Is there a gap in a qutrit chain with the moves 01 ↔ 10 and 11 ↔ 12 ↔ 22?

Each site of an infinite chain has the states |0⟩, |1⟩, |2⟩, and H = Σhᵢ, where hᵢ acts on 2 consecutive sites as P₁ + P₂ + P₃, with orthogonal projectors on
P₁: 3|01⟩ − 2|10⟩
P₂: 3|11⟩ − |12⟩ + 2|22⟩
P₃: |02⟩
Bound Δ, the infimum of the positive spectrum over all finite defects and domain walls between zero-energy states.

Lower bounds on the levels εₘ are rounded down.

The moves conserve the count N(1) + N(2). Up to period 3, the repeating pattern on which no term acts is 0.

Upper bounds. H maps a finite defect in such patterns only to other shapes and positions of it, and any positive level among these is at least Δ (z is the Bloch phase per step, tried at ±1). A search of hundreds of defects for low levels gave this example:
- …000 1 000… only hops, in steps of 1. On it 13H = 13 − 6z − 6z⁻¹. At z = 1 this is 1/13.

On 3 sites, h₁+h₂ splits the strings on which it acts into connected classes:
001 010 100: [[9,−6,0], [−6,13,−6], [0,−6,4]]/13, eigenvalues 0, 7/13, 19/13
002 (and 3 more with this spectrum): 1
011 012 022 101 102 110 120 220: [[243,−39,78,−84,0,0,0,0], [−39,139,−26,0,−84,0,0,0], [78,−26,234,0,0,0,0,0], [−84,0,0,182,0,−84,0,0], [0,−84,0,0,238,0,0,0], [0,0,0,−84,0,173,−39,78], [0,0,0,0,0,−39,13,−26], [0,0,0,0,0,78,−26,52]]/182, eigenvalues 0, 0.0141, 0.426, 0.556, 1, …
111 112 121 122 211 212 221 222: [[18,−3,−3,6,0,0,6,0], [−3,10,0,−5,0,0,0,6], [−3,0,1,0,0,0,−2,0], [6,−5,0,5,0,0,0,−2], [0,0,0,0,9,−3,0,6], [0,0,0,0,−3,1,0,−2], [6,0,−2,0,0,0,4,0], [0,6,0,−2,6,−2,0,8]]/14, characteristic polynomial x⁴(4802x⁴ − 19208x³ + 25823x² − 13230x + 1975), eigenvalues 0 (×4), 0.250, 0.755, 1.24, 1.75
201 210: [[9,−6], [−6,4]]/13, eigenvalues 0, 1

Lower bounds. Let εₘ be the least nonzero level of m consecutive terms with open ends. Terms more than 1 apart commute, so their products are ≥ 0, and ‖h‖ ≤ 1. Squaring the block and adding its translates, as Knabe did, then gives Δ ≥ (mεₘ − 1)/(m − 1), which no length below makes positive. A semidefinite program also looks for a γ for which H² − γH splits into positive m-term pieces and positive distant products, so Δ ≥ γ.
m | largest matrix | εₘ ≥ | in the class of | unknowns in the program | γ | seconds
2 | 8 | 0.0140 | 011 | 3 | fails (≈ −0.78) | 0.02
3 | 31 | 0.00689 | 0111 | 46 | fails (≈ −0.097) | 0.06
4 | 80 | 0.00594 | 01111 | 626 | fails (≈ −0.015) | 0.4
5 | 239 | 0.00428 | 011111 | 6451 | fails (≈ −0.0026) | 50

So Δ ≤ 1/13, and none of these lower bounds is positive.